Ground state of 6 logarithmic charges on the interval (−2, 3) beside 3 fixed charges

6 classical unit charges move on the interval (−2, 3), with the pair energy −ln|x − x′|. Each also has the energy U(x) = −ln|x + 2| − 3 ln|x| − ln|x − 3|, from a charge 1 fixed at −2, a charge 3 fixed at 0 and a charge 1 fixed at 3. Find the lowest energy E₀, and how many charges lie on each side of 0.

Bounds, including the cost of any other n, are rounded outwards (lower ones down, upper ones up). Gaps come from the printed bounds.

With the order fixed, and the number n of charges left of 0, every term is convex, so the energy lies above its tangent plane and a stationary point is that sector's minimum. Following Stieltjes, let y = Π(x − x_i). The force on x_i from the other mobile charges is y″/(2y′), and must equal U′ = −1/(x + 2) − 3/x − 1/(x − 3). So (x³ − x² − 6x)y″ + (10x² − 8x − 36)y′ vanishes at all 6 zeros of y, and is a multiple of y. The leading power fixes the factor as 90x + λ, with λ still free.

Moving 90xy to the left leaves a tridiagonal eigenvalue problem for λ:
1 ↦ −90x
x ↦ −80x² − 8x − 36
x² ↦ −68x³ − 18x² − 84x
x³ ↦ −54x⁴ − 30x³ − 144x²
x⁴ ↦ −38x⁵ − 44x⁴ − 216x³
x⁵ ↦ −20x⁶ − 60x⁵ − 300x⁴
x⁶ ↦ −78x⁶ − 396x⁵
The leading minors of λ minus this matrix, by the three-term recursion, are
λ
λ² + 8λ − 3240
λ³ + 26λ² − 9816λ − 58320
λ⁴ + 56λ³ − 18828λ² − 431136λ + 29976480
λ⁵ + 100λ⁴ − 28028λ³ − 1562832λ² + 125500320λ + 1999209600
λ⁶ + 160λ⁵ − 33428λ⁴ − 3882912λ³ + 246369600λ² + 14444179200λ − 221779296000
λ⁷ + 238λ⁶ − 28868λ⁵ − 7282296λ⁴ + 165484224λ³ + 46038637440λ² − 89095852800λ − 33132525120000

The last has 7 real roots. Each gives a y with a different n, as isolating its zeros in interval arithmetic shows, so every sector is covered. Σx and E use the unrounded zeros.
λ | Σx | zeros | n | E, at least
−226.871 | −7.444 | −1.918, −1.732, −1.461, −1.131, −0.775, −0.427 | 6 | 1.1638
−154.892 | −3.845 | −1.902, −1.68, −1.359, −0.971, −0.557, 2.624 | 5 | −11.2341
−89.435 | −0.572 | −1.881, −1.611, −1.22, −0.744, 2.138, 2.746 | 4 | −19.2816
−29.171 | 2.441 | −1.851, −1.511, −1.006, 1.657, 2.35, 2.803 | 3 | −23.4666
28.341 | 5.317 | −1.803, −1.339, 1.234, 1.921, 2.467, 2.837 | 2 | −24.039256
86.35 | 8.217 | −1.704, 0.903, 1.523, 2.087, 2.547, 2.861 | 1 | −20.9933
147.678 | 11.284 | 0.666, 1.194, 1.725, 2.211, 2.608, 2.88 | 0 | −14.0084
Each sector attains its E, so −24.039256 ≤ E₀ ≤ −24.039255, with n = 2. Any other n costs at least 0.57 more. For n = 2, y ≈ x⁶ − 5.317x⁵ + 1.940x⁴ + 26.94x³ − 29.28x² − 31.53x + 40.06.

Cluster bounds, for comparison. Averaging over all subsets of m charges, E is 30/(m(m − 1)) times the mean energy of a subset in the weaker field tU, with t = (m − 1)/5. The same equation gives a subset's minimum. The last column is the gap per pair, relative to the unit coupling.
m | t | best positions | minimum | factor | lower bound | gap
2 | 1/5 | −1.684, 2.605 | −2.54130 | 15 | −38.120 | 94%
3 | 2/5 | −1.697, 1.607, 2.753 | −6.09448 | 5 | −30.473 | 43%
4 | 3/5 | −1.81, −1.166, 1.891, 2.752 | −10.70213 | 5/2 | −26.756 | 18%
5 | 4/5 | −1.806, −1.271, 1.477, 2.28, 2.807 | −17.02042 | 3/2 | −25.531 | 9.9%